A sum of squares for a cluster–Ising model on a graph of eight sites and eleven bonds

Each site has a spin ½ with Pauli matrices X, Y, Z, and a string is a product of these. Enclose the lowest eigenvalue E₀ of
  (a) H = −X₁Z₂Z₃ − 2Z₁X₂Z₄Z₅ − 2Z₁X₃Z₄Z₅Z₆ − Z₂Z₃X₄ − 2Z₂Z₃X₅Z₇Z₈ − 2Z₃X₆Z₇Z₈ − Z₅Z₆X₇ − Z₅Z₆X₈ − Z₁Z₂ − 2Z₁Z₃ − Z₂Z₄ + Z₂Z₅ − 2Z₃Z₄ + Z₃Z₅ + Z₃Z₆ − 2Z₅Z₇ − 2Z₅Z₈ − Z₆Z₇ − Z₆Z₈
  (b) H = −X₁Z₂Z₃ − 4Z₁X₂Z₄Z₅ − 4Z₁X₃Z₄Z₅Z₆ − Z₂Z₃X₄ − 4Z₂Z₃X₅Z₇Z₈ − 4Z₃X₆Z₇Z₈ − Z₅Z₆X₇ − Z₅Z₆X₈ − Z₁Z₂ − 2Z₁Z₃ − Z₂Z₄ − Z₂Z₅ − 2Z₃Z₄ − 2Z₃Z₅ − Z₃Z₆ − 2Z₅Z₇ − 2Z₅Z₈ − Z₆Z₇ − Z₆Z₈

Bounds are rounded outwards (lower ones down, upper ones up). Unless stated otherwise, percentages come from the rounded numbers as printed.

(a) Giving each term its own lowest eigenvalue, E₀ ≥ −27. The aim is to write the energy as a constant plus squares A†A, whose means cannot be negative. H is unchanged by the site permutations (1 7 4 8)(2 6)(3 5) and (1 4). Average the ground state over the group that these generate, and write ≃ between operators that then have equal means. Then H ≃ −4X₁Z₂Z₃ − 4Z₁X₂Z₄Z₅ − 4Z₁X₃Z₄Z₅Z₆ − 4Z₁Z₂ − 8Z₁Z₃ + 2Z₂Z₅ + Z₃Z₅. In A†A, two strings with real coefficients leave a cross term only if they commute, and a relative factor i reverses that. Take
  A₁ = 4 − 2Z₃X₆Z₇Z₈ + Z₃Z₆ − 2Z₆Z₇
    A₁² = 25 − 16Z₃X₆Z₇Z₈ + 8Z₃Z₆ − 16Z₆Z₇ − 4Z₃Z₇ ≃ 25 − 16Z₁X₂Z₄Z₅ + 8Z₂Z₅ − 16Z₁Z₂ − 4Z₁Z₅
  A₂ = 3 − Z₁X₃Z₄Z₅Z₆ − 4Z₁Z₃ − Z₃Z₅ + 2iY₁Z₂
    A₂†A₂ = 31 − 6Z₁X₃Z₄Z₅Z₆ − 24Z₁Z₃ − 6Z₃Z₅ − 4X₁Z₂X₃Z₄Z₅Z₆ + 8Z₁Z₅ − 16X₁Z₂Z₃ ≃ 31 − 6Z₁X₃Z₄Z₅Z₆ − 24Z₁Z₃ − 6Z₃Z₅ − 4Z₁Z₂X₃X₄Z₅Z₆ + 8Z₁Z₅ − 16X₁Z₂Z₃
  A₃ = 5 − 3Z₁X₃Z₄Z₅Z₆ − 2Z₃Z₄ + 3Z₃Z₅ − 2iY₁Z₂
    A₃†A₃ = 51 − 30Z₁X₃Z₄Z₅Z₆ − 20Z₃Z₄ + 30Z₃Z₅ + 12X₁Z₂X₃Z₄Z₅Z₆ − 12Z₄Z₅ ≃ 51 − 30Z₁X₃Z₄Z₅Z₆ − 20Z₁Z₃ + 30Z₃Z₅ + 12Z₁Z₂X₃X₄Z₅Z₆ − 12Z₁Z₅
Let W = 3A₁² + 3A₂†A₂ + A₃†A₃, and compare it with the energy term by term:
operator | coefficient in W | in 12H
X₁Z₂Z₃ | 3·(−16) = −48 | −48
Z₁X₂Z₄Z₅ | 3·(−16) = −48 | −48
Z₁X₃Z₄Z₅Z₆ | 3·(−6) − 30 = −48 | −48
Z₁Z₂ | 3·(−16) = −48 | −48
Z₁Z₃ | 3·(−24) − 20 = −92 | −96
Z₂Z₅ | 3·8 = 24 | 24
Z₃Z₅ | 3·(−6) + 30 = 12 | 12
Z₁Z₅ | 3·(−4) + 3·8 − 12 = 0 | 0
Z₁Z₂X₃X₄Z₅Z₆ | 3·(−4) + 12 = 0 | 0
1 | 3·25 + 3·31 + 51 = 219 | 0
So 12H ≃ W − 219 − 4Z₁Z₃. As ⟨W⟩ ≥ 0 and no string's mean exceeds 1 in size, E₀ ≥ (−219 − 4)/12 = −223/12 ≥ −18.5834.

For an upper bound, take these blocks side by side (unnormalized, with Z = 1 on ↑):
  |↑↓↑⟩ + |↓↑↑⟩ + 7|↓↓↑⟩ − 2|↓↓↓⟩ on sites 1, 3 and 6, with ⟨Z₁⟩ = ⟨Z₃⟩ = −53/55, ⟨Z₆⟩ = 47/55, ⟨X₁Z₃⟩ = ⟨Z₁X₃Z₆⟩ = −14/55, ⟨Z₁Z₃⟩ = 51/55, ⟨Z₃X₆⟩ = 28/55, ⟨Z₃Z₆⟩ = −9/11
  2|↑↓↑⟩ + |↓↑↑⟩ + 7|↓↓↑⟩ + |↓↓↓⟩ on sites 2, 4 and 5, with ⟨Z₂⟩ = −47/55, ⟨Z₄⟩ = −53/55, ⟨Z₅⟩ = 53/55, ⟨Z₂X₄⟩ = ⟨Z₂X₅⟩ = −14/55, ⟨Z₂Z₄⟩ = 9/11, ⟨Z₂Z₅⟩ = −9/11, ⟨Z₄Z₅⟩ = −51/55, ⟨X₂Z₄Z₅⟩ = −28/55
  7|↑↑⟩ + |↑↓⟩ + |↓↑⟩ on sites 7 and 8, with ⟨X₇⟩ = ⟨X₈⟩ = 14/51, ⟨Z₇⟩ = ⟨Z₈⟩ = 49/51, ⟨Z₇Z₈⟩ = 47/51
A term's mean is the product of its parts' means in the blocks. This gives ⟨H⟩ = −(−14/55)·(−47/55) − 2·(−53/55)·(−28/55) − 2·(−14/55)·(−51/55) − (−14/55)·(−53/55) − 2·(−14/55)·(−53/55)·(47/51) − 2·(28/55)·(47/51) − (53/55)·(47/55)·(14/51) − (53/55)·(47/55)·(14/51) − (−53/55)·(−47/55) − 2·(51/55) − 9/11 − 9/11 − 2·(−53/55)·(−53/55) + (−53/55)·(53/55) − 9/11 − 2·(53/55)·(49/51) − 2·(53/55)·(49/51) − (47/55)·(49/51) − (47/55)·(49/51) ≤ −17.0223.

Hence −18.5834 ≤ E₀ ≤ −17.0223, a gap of 9.2% of the trial energy's depth below the spectrum's mean (at 0). Numerically (uncertified) E₀ ≈ −17.6727, so the lower bound has 58% of the slack. Of the unrounded lower bound's slack in the ground state, in shares rounded to add up, the squares in turn hold 25%, 13%, 57%, and the leftover terms 5%.

(b) Term by term, E₀ ≥ −36. Average as before. Then H ≃ −4X₁Z₂Z₃ − 8Z₁X₂Z₄Z₅ − 8Z₁X₃Z₄Z₅Z₆ − 4Z₁Z₂ − 8Z₁Z₃ − 2Z₂Z₅ − 2Z₃Z₅. Take
  A₁ = 4 − 2Z₁X₃Z₄Z₅Z₆ − 5Z₃Z₄ + Z₃Z₅ + 2iZ₂Y₄
    A₁†A₁ = 50 − 16Z₁X₃Z₄Z₅Z₆ − 40Z₃Z₄ + 8Z₃Z₅ − 8Z₁Z₂X₃X₄Z₅Z₆ − 10Z₄Z₅ − 20Z₂Z₃X₄ ≃ 50 − 16Z₁X₃Z₄Z₅Z₆ − 40Z₁Z₃ + 8Z₃Z₅ − 8Z₁Z₂X₃X₄Z₅Z₆ − 10Z₁Z₅ − 20X₁Z₂Z₃
  A₂ = 6 − 4Z₁X₃Z₄Z₅Z₆ − 2Z₃Z₄ − 2Z₃Z₅ − iY₁Z₂
    A₂†A₂ = 61 − 48Z₁X₃Z₄Z₅Z₆ − 24Z₃Z₄ − 24Z₃Z₅ + 8X₁Z₂X₃Z₄Z₅Z₆ + 8Z₄Z₅ ≃ 61 − 48Z₁X₃Z₄Z₅Z₆ − 24Z₁Z₃ − 24Z₃Z₅ + 8Z₁Z₂X₃X₄Z₅Z₆ + 8Z₁Z₅
  A₃ = 8 − 8Z₃X₆Z₇Z₈ − 2Z₆Z₇ − iZ₃Y₆Z₇ − 2iY₆Z₇Z₈
    A₃†A₃ = 137 − 128Z₃X₆Z₇Z₈ − 32Z₆Z₇ − 16Z₆Z₈ − 32Z₃Z₆ + 4Z₃X₆ + 8X₆Z₈ + 4Z₃Z₈ ≃ 137 − 128Z₁X₂Z₄Z₅ − 48Z₁Z₂ − 32Z₂Z₅ + 4X₂Z₅ + 8Z₁X₂ + 4Z₁Z₅
  A₄ = Z₃ + 2Z₈ − 6X₆ − 4iY₆Z₇ − 6iZ₅Y₆X₇
    A₄†A₄ = 93 + 4Z₃Z₈ − 12Z₃X₆ − 24X₆Z₈ − 48Z₆Z₇ − 72Z₅Z₆X₇ ≃ 93 + 4Z₁Z₅ − 12X₂Z₅ − 24Z₁X₂ − 48Z₁Z₂ − 72X₁Z₂Z₃
Let W = 6A₁†A₁ + 6A₂†A₂ + 3A₃†A₃ + A₄†A₄:
operator | in W | in 48H
X₁Z₂Z₃ | 6·(−20) − 72 = −192 | −192
Z₁X₂Z₄Z₅ | 3·(−128) = −384 | −384
Z₁X₃Z₄Z₅Z₆ | 6·(−16) + 6·(−48) = −384 | −384
Z₁Z₂ | 3·(−48) − 48 = −192 | −192
Z₁Z₃ | 6·(−40) + 6·(−24) = −384 | −384
Z₂Z₅ | 3·(−32) = −96 | −96
Z₃Z₅ | 6·8 + 6·(−24) = −96 | −96
Z₁Z₂X₃X₄Z₅Z₆ | 6·(−8) + 6·8 = 0 | 0
Z₁Z₅ | 6·(−10) + 6·8 + 3·4 + 4 = 4 | 0
X₂Z₅ | 3·4 − 12 = 0 | 0
Z₁X₂ | 3·8 − 24 = 0 | 0
1 | 6·50 + 6·61 + 3·137 + 93 = 1170 | 0
So 48H ≃ W − 1170 − 4Z₁Z₅. Thus E₀ ≥ (−1170 − 4)/48 = −587/24 ≥ −24.4584.

For an upper bound, start from the uniform mixture with Z₁Z₂ = Z₁Z₃ = Z₃Z₄ = Z₃Z₅ = Z₅Z₇ = Z₅Z₈ = Z₃X₆Z₇Z₈ = 1. With c = cos θ and s = sin θ, U = exp(iθG/2) has U†PU = cP + i·sPG if P anticommutes with G. Apply U in turn for
  G = Y₂Z₄Z₅, c₁ = 3/5, s₁ = −4/5
  G = Z₁Y₃Z₅Z₆, c₂ = 4/5, s₂ = −3/5
  G = Z₂Z₃Y₅Z₇, c₃ = 4/5, s₃ = −3/5
  G = Z₃Y₆Z₈, c₄ = 4/5, s₄ = 3/5
Only products of the fixed strings have nonzero means in the starting state, so ⟨X₁Z₂Z₃⟩ = ⟨Z₂Z₃X₄⟩ = ⟨Z₅Z₆X₇⟩ = ⟨Z₅Z₆X₈⟩ = 0, ⟨Z₁X₂Z₄Z₅⟩ = −s₁ = 4/5, ⟨Z₁X₃Z₄Z₅Z₆⟩ = −s₂ = 3/5, ⟨Z₂Z₃X₅Z₇Z₈⟩ = −s₃ = 3/5, ⟨Z₃X₆Z₇Z₈⟩ = c₄ = 4/5, ⟨Z₁Z₂⟩ = ⟨Z₂Z₄⟩ = c₁ = 3/5, ⟨Z₁Z₃⟩ = ⟨Z₃Z₄⟩ = c₂ = 4/5, ⟨Z₂Z₅⟩ = c₁c₃ = 12/25, ⟨Z₃Z₅⟩ = c₂c₃ = 16/25, ⟨Z₃Z₆⟩ = c₂s₄ = 12/25, ⟨Z₅Z₇⟩ = ⟨Z₅Z₈⟩ = c₃ = 4/5, ⟨Z₆Z₇⟩ = ⟨Z₆Z₈⟩ = s₄ = 3/5. This gives ⟨H⟩ = −4·(4/5) − 4·(3/5) − 4·(3/5) − 4·(4/5) − 3/5 − 2·(4/5) − 3/5 − 12/25 − 2·(4/5) − 2·(16/25) − 12/25 − 2·(4/5) − 2·(4/5) − 3/5 − 3/5 = −22.24.

Hence −24.4584 ≤ E₀ ≤ −22.24, a gap of 10% of the trial energy's depth below the spectrum's mean (at 0). Numerically E₀ ≈ −23.4704, so the upper bound has 55% of the slack. The squares hold 17%, 46%, 6%, 28%, and the leftover terms 3%.